Bound states of a network with six attractive vertices and three leads

The wires are AB, AC, BE, CD, CF, DG, DJ, EI, FH, HI, HJ, HK of length 1. Half-infinite leads start at E, G and J. A continuous ψ has the energy ∫ψ′² + Σαψ(vertex)², with α = −2 at G and I; α = −1 at A, D, E and J; α = 0 at H; α = 1 at B, C, F and K. Count the levels λ = −κ² below the continuum, and bound them.

Bounds on λ and κ are rounded outwards (lower ones down, upper ones up), and for the supersolution κ coth κℓ is rounded down and κ/sinh κℓ up. Percentages and factors come from the printed bounds, and are rounded up.

For given vertex values, named after the vertices, the least energy is approached with ψ linear on the wires and nearly constant on the leads:

A² + 3B² + 4C² + 2D² + E² + 3F² − G² + 4H² + J² + 2K² − 2AB − 2AC − 2BE − 2CD − 2CF − 2DG − 2DJ − 2EI − 2FH − 2HI − 2HJ − 2HK
= −(G + D)² + 2(K − H/2)² + (A − B − C)² + 2(B − C/2 − E/2)² + 3(D − C/3 − J/3)² + (1/2)(E − C − 2I)² + 3(F − C/3 − H/3)² − 2(I + C/2 + H/2)² + (11/6)(C + H/11 − 2J/11)² + (241/66)(H − 64J/241)² + (84/241)J².

With two negative squares, there are exactly two negative levels.

Cutting every wire at its midpoint lowers all levels, and forcing ψ = 0 at a vertex's neighbours raises the lowest. Either way, each attractive vertex is left at the centre of a star, whose κ solves one equation.

vertex | cut star | pinned star
A | κ[2 tanh(κ/2)] = 1, κ ≤ 1.044 | unbound: Σ1/ℓ = 2 ≥ 1
D | κ[3 tanh(κ/2)] = 1, κ ≤ 0.84 | unbound: Σ1/ℓ = 3 ≥ 1
E, J | κ[1 + 2 tanh(κ/2)] = 1, κ ≤ 0.624 | unbound: Σ1/ℓ = 2 ≥ 1
G | κ[1 + tanh(κ/2)] = 2, κ ≤ 1.279 | κ[1 + coth(κ)] = 2, κ ≥ 0.796
I | κ[2 tanh(κ/2)] = 2, κ ≤ 1.544 | unbound: Σ1/ℓ = 2 ≥ 2

So −2.39 ≤ λ₁ ≤ −0.633.

For given vertex values, the least energy plus κ²∫ψ² is a quadratic form. Its matrix Q has the diagonal α + κ×(leads) + Σκ coth κℓ and the off-diagonals −κ/sinh κℓ. At κ = 1, (κ coth κℓ, κ/sinh κℓ) is (1.313, 0.851) for ℓ = 1. Rounded down and applied to (5, 3, 5, 19, 6, 3, 52, 5, 15, 8, 2), Q gives

A: 1.626×5 − 0.851×(3 + 5) = 1.322
B: 3.626×3 − 0.851×(5 + 6) = 1.517
C: 4.939×5 − 0.851×(5 + 19 + 3) = 1.718
D: 2.939×19 − 0.851×(5 + 52 + 8) = 0.526
E: 2.626×6 − 0.851×(3 + 15) = 0.438
F: 3.626×3 − 0.851×(5 + 5) = 2.368
G: 0.313×52 − 0.851×19 = 0.107
H: 5.252×5 − 0.851×(3 + 15 + 8 + 2) = 2.432
I: 0.626×15 − 0.851×(6 + 5) = 0.029
J: 2.626×8 − 0.851×(19 + 5) = 0.584
K: 2.313×2 − 0.851×5 = 0.371

Such a positive vector with no negative row (a supersolution) makes Q positive semidefinite, so λ₁ ≥ −1. In general Q has one negative pivot for each level below −κ². Take the pivots from A to K.

At κ = 0.993 they are 1.62, 3.17, 4.41, 2.76, 2.38, 3.44, 0.038, 5.02, 0.166, 0.119, 1.15, and at 0.992 the negative one is K's −66, so −0.9861 ≤ λ₁ ≤ −0.9840.
At κ = 0.915 they are 1.53, 3.03, 4.21, 2.61, 2.19, 3.34, −0.113, 4.83, 0.022, 1.79, 0.190, and at 0.914 the negative ones are G's −0.12 and K's −0.11, so −0.8373 ≤ λ₂ ≤ −0.8353.

Against those upper bounds, κ² of the deepest cut stars overstates the binding energies by at most a factor of 2.5 and 96%, and the supersolution, with κ set just above the numerical ground state's, overstates the first by at most 1.7%.